Density-matrix bounds for the guanidinium ion (CH₆N₃⁺) as the C–N1 bond stretches, (10e, 9o)

The model geometry is planar D3h, with these bond lengths in Å: each C–N 1.33; N1–H1, N1–H2, N2–H3, N2–H4, N3–H5, N3–H6 1.01. Angle: H1–N1–C 121°. From there C–N1 is set to r = 1.1, 1.33, 1.6, 1.9, 2.3, 2.7 and 3.3 Å, the pieces moving rigidly. At each point H is the Coulomb Hamiltonian of 10 electrons in the 9 natural orbitals of a ¹A₁ CASSCF/6-31G solution, with 11 inner orbitals (6 a₁, 1 b₁, 4 b₂) kept full. This finite model is defined by its integrals in double precision, and its lower bounds say nothing about the continuum.

Orbitals at 1.33 Å (C2v labels; main atomic weights):
1 (a₁): σ(C–N1); N1 2p 37%, C 2s 34%
2 (a₂): nonbonding π; N2/N3 2p 99%
3 (a₁): σ(C–N); N2/N3 2p 37%, C 2p 34%
4 (b₁): π(C–N2, C–N3); N2/N3 2p 59%, C 2p 37%
5 (b₂): σ(C–N2, C–N3); N2/N3 2p 46%, C 2p 41%
6 (b₁): π*(C–N); C 2p 58%, N2/N3 2p 29%
7 (a₁): σ*(C–N2, C–N3); C 2s 45%, N2/N3 2p 29%
8 (b₂): σ*(C–N2, C–N3); C 2p 50%, N2/N3 2p 29%
9 (a₁): σ*(C–N1); C 2p 39%, N1 2p 28%

E(r) is H's lowest singlet eigenvalue, in millihartree (mEh) from −204.446 hartree. The correlation energy will mean its depth below the restricted Hartree–Fock solution of H that is reached from Φ, the closed-shell determinant of these orbitals with most weight in that state. How do the lower bounds hold up along this path, and do MP2 or coupled cluster fall below them?

Energy bounds are rounded outwards (lower ones down, upper ones up), and MP2, CCSD and CCSD(T) energies towards E. The bounds' gaps, and the percentages that follow, come from the printed numbers.

⟨H⟩ is linear in the one- and two-electron density matrices (the moments), so its minimum under conditions that every state obeys is a lower bound, here certified in interval arithmetic. The minimizing moments are called the optimum. With annihilators a, occupations n = a†a and their total N, ⟨B†B⟩ ≥ 0 for any linear combination B of monomials aa (D), a†a† (Q) or a†a (G). For aaa (T1) or a†aa (T2), the three-electron terms cancel in ⟨B†B + BB†⟩ ≥ 0. The moments are spin-invariant, and obey the sum rules ⟨X(N − 10)⟩ = ⟨XS_z⟩ = 0 for X = 1 or a†a.

Full CI gives the trial state Ψ (¹A₁), which is numerically exact, so the gaps below are the lower bounds' own slack.
r | natural occupations | weight of Φ | correlation energy | E ≤
1.1 Å | 1.99 1.99 1.99 1.98 1.98 0.02 0.02 0.02 0.01 | 0.97 | 78.2 | 13.117
1.33 Å | 1.99 1.98 1.98 1.98 1.98 0.04 0.02 0.02 0.01 | 0.96 | 94.0 | −95.308
1.6 Å | 1.98 1.98 1.98 1.98 1.96 0.05 0.04 0.02 0.02 | 0.94 | 111 | −63.975
1.9 Å | 1.98 1.97 1.97 1.97 1.91 0.09 0.05 0.02 0.02 | 0.91 | 131 | 3.289
2.3 Å | 1.98 1.97 1.97 1.97 1.76 0.24 0.06 0.02 0.02 | 0.84 | 163 | 73.358
2.7 Å | 1.98 1.97 1.97 1.97 1.52 0.48 0.06 0.02 0.02 | 0.72 | 207 | 109.926
3.3 Å | 1.98 1.97 1.97 1.97 1.22 0.78 0.06 0.02 0.02 | 0.58 | 270 | 127.410

Lower bounds, with each gap as a share of the correlation energy:
r | DQ | DQG | DQG+T1 | DQG+T1+T2
1.1 Å | −283 (379%) | 0.52 (16%) | 9.34 (4.8%) | 12.842 (0.35%)
1.33 Å | −463 (391%) | −111.19 (17%) | −99.91 (4.9%) | −95.713 (0.43%)
1.6 Å | −502 (395%) | −83.20 (17%) | −69.86 (5.3%) | −64.553 (0.52%)
1.9 Å | −501 (385%) | −18.7 (17%) | −4.10 (5.6%) | 2.538 (0.57%)
2.3 Å | −517 (362%) | 48.4 (15%) | 64.00 (5.7%) | 72.444 (0.56%)
2.7 Å | −543 (315%) | 83.7 (13%) | 99.38 (5.1%) | 108.895 (0.50%)
3.3 Å | −564 (256%) | 101.0 (9.8%) | 116.61 (4.0%) | 126.270 (0.42%)
mean seconds | 0.3 | 0.5 | 1.2 | 7.7

Next is the DQG optimum, uncertified. An eigenvalue is the least value of a condition's mean square over B with coefficients of norm 1 (– if above −10⁻⁵).
r | DQG gap | largest difference from Ψ's occupations | T1 eigenvalue | T2 eigenvalue | gap closed by T1
1.1 Å | 12.597 | 0.0048 | −0.0043 | −0.0063 | 70%
1.33 Å | 15.882 | 0.0077 | −0.0066 | −0.0097 | 71%
1.6 Å | 19.225 | 0.011 | −0.0089 | −0.013 | 69%
1.9 Å | 21.989 | 0.013 | −0.010 | −0.015 | 66%
2.3 Å | 24.958 | 0.022 | −0.010 | −0.017 | 63%
2.7 Å | 26.226 | 0.018 | −0.010 | −0.020 | 60%
3.3 Å | 26.41 | 0.019 | −0.011 | −0.021 | 59%

At 1.33 Å, Ψ has the leading weights |222220000⟩ 0.956, |212211100⟩ 0.0047, |202222000⟩ 0.0047 (digits are occupations of that point's natural orbitals, in order). The DQG optimum violates T1, for example on orbitals 5 [σ(C–N2, C–N3)] and 7, 8 [σ*(C–N2, C–N3)]. For B = a₈↑a₇↑a₅↑ (braces are anticommutators), {B†, B} = n₅↑n₇↑n₈↑ + (1−n₅↑)(1−n₇↑)(1−n₈↑) = 1 − n₅↑ − n₇↑ − n₈↑ + n₅↑n₇↑ + n₅↑n₈↑ + n₇↑n₈↑ has the mean 0.0004 in Ψ, but −0.0012 in that optimum. Alone, this inequality gives E ≥ −111.07, closing 0.8% of the gap.

That optimum also violates T2, for example on orbitals 1 [σ(C–N1)], 4 [π(C–N2, C–N3)] and 9 [σ*(C–N1)]. Take B₁ = a†₁↓a₉↑a₄↑ and B₂ = a†₄↓a₉↑a₁↑.
rounded mean of | Ψ | DQG
{B₁†, B₁} = (1−n₁↓)n₄↑n₉↑ + n₁↓(1−n₄↑)(1−n₉↑) = n₁↓ − n₁↓n₄↑ − n₁↓n₉↑ + n₄↑n₉↑ | 0.0116 | 0.0137
{B₂†, B₂} = n₁↑(1−n₄↓)n₉↑ + (1−n₁↑)n₄↓(1−n₉↑) | 0.0019 | −0.0004
{B₁†, B₂} = −[n₉↑ + (1−n₉↑)]a†₄↑a†₄↓a₁↓a₁↑ = −a†₄↑a†₄↓a₁↓a₁↑ | −0.0013 | −0.0038
The last column's −0.0004 for B₂ is already impossible, and the cross term makes it worse. For B = B₁ + 3B₂, ⟨B†B + BB†⟩ = 0.0137 − 9×0.0004 − 6×0.0038 = −0.0127, against 0.0209 in Ψ. Alone, this 2×2 block gives E ≥ −111.12, closing 0.4% of the gap.

At 3.3 Å, where the DQG gap is largest in mEh, Ψ has the leading weights |222220000⟩ 0.577, |222202000⟩ 0.369, |222020200⟩ 0.0055. The DQG optimum violates T1, for example on orbitals 3 [π(C–N2, C–N3)], 4 [nonbonding π] and 7 [π*(C–N2, C–N3)]. Take B₁ = a₇↑a₃↓a₃↑ and B₂ = a₇↑a₄↓a₄↑.
rounded mean of | Ψ | DQG
{B₁†, B₁} = n₃↑n₃↓n₇↑ + (1−n₃↑)(1−n₃↓)(1−n₇↑) = 1 − n₃↑ − n₃↓ − n₇↑ + n₃↑n₃↓ + n₃↑n₇↑ + n₃↓n₇↑ | 0.0153 | 0.0091
{B₂†, B₂} = n₄↑n₄↓n₇↑ + (1−n₄↑)(1−n₄↓)(1−n₇↑) | 0.0148 | 0.0060
{B₁†, B₂} = [n₇↑ + (1−n₇↑)]a†₃↑a†₃↓a₄↓a₄↑ = a†₃↑a†₃↓a₄↓a₄↑ | 0.0077 | 0.0106
In the last column the cross term's size exceeds the Cauchy–Schwarz limit √(0.0091×0.0060) = 0.0074. For B = B₁ − B₂, ⟨B†B + BB†⟩ = 0.0091 + 0.0060 − 2×0.0106 = −0.0061, against 0.0147 in Ψ. Alone, this 2×2 block gains next to nothing.

That optimum also violates T2, for example on orbitals 1 [σ(C–N2, C–N3)], 3 [π(C–N2, C–N3)] and 5 [σ(C–N1)]. Take B₁ = a†₁↓a₅↑a₃↑ and B₂ = a†₅↓a₅↑a₃↑.
rounded mean of | Ψ | DQG
{B₁†, B₁} = (1−n₁↓)n₃↑n₅↑ + n₁↓(1−n₃↑)(1−n₅↑) = n₁↓ − n₁↓n₃↑ − n₁↓n₅↑ + n₃↑n₅↑ | 0.0080 | 0.0061
{B₂†, B₂} = n₃↑n₅↑(1−n₅↓) + (1−n₃↑)(1−n₅↑)n₅↓ | 0.0022 | −0.0007
{B₁†, B₂} = −[n₃↑n₅↑ − (1−n₃↑)(1−n₅↑)]a†₅↓a₁↓ = (1 − n₃↑ − n₅↑)a†₅↓a₁↓ | 0.0010 | 0.0039
The last column's −0.0007 for B₂ is already impossible, and the cross term makes it worse. For B = B₁ − 2B₂, ⟨B†B + BB†⟩ = 0.0061 − 4×0.0007 − 4×0.0039 = −0.0123, against 0.0128 in Ψ. Alone, this 2×2 block gains next to nothing.

MP2, CCSD (iterated from the CISD amplitudes) and CCSD(T) are floating-point values for the same H, on the restricted Hartree–Fock solution that Φ relaxes to. A value below a lower bound is marked with the first rung that shows it. Unmarked values lie above E.
r | HOMO–LUMO gap (hartree) | MP2 | CCSD | CCSD(T)
1.1 Å | 0.79 | 27.5 | 14.08 | 13.32
1.33 Å | 0.74 | −77.4 | −93.64 | −94.96
1.6 Å | 0.70 | −40.9 | −61.6 | −63.49
1.9 Å | 0.63 | 34.4 | 6.3 | 3.90
2.3 Å | 0.48 | 121.2 | 77.3 | 74.01
2.7 Å | 0.37 | 179.4 | 115.0 | 109.975
3.3 Å | 0.24 | 214.6 | 133.6 | 124.0 < DQG+T1+T2
CCSD(T) is below this H's exact energy at 3.3 Å, by at least 126.270 − 124.0 = 2.27 mEh (0.84% of the correlation energy).

One point's lower bound and another's upper bound enclose E(3.3 Å) − E(1.33 Å), which the trial energies put at 222.718.
conditions | at least | at most | width over that
DQG | 101.0 − (−95.308) = 196.308 | 127.410 − (−111.19) = 238.6 | 19%
DQG+T1 | 116.61 − (−95.308) = 211.918 | 127.410 − (−99.91) = 227.32 | 6.9%
DQG+T1+T2 | 126.270 − (−95.308) = 221.578 | 127.410 − (−95.713) = 223.123 | 0.69%
DQG proves that 1.33 Å is the lowest of these points in this orbital space, whereas DQ cannot rule out 1.1 Å, 1.6 Å, 1.9 Å, 2.3 Å, 2.7 Å or 3.3 Å.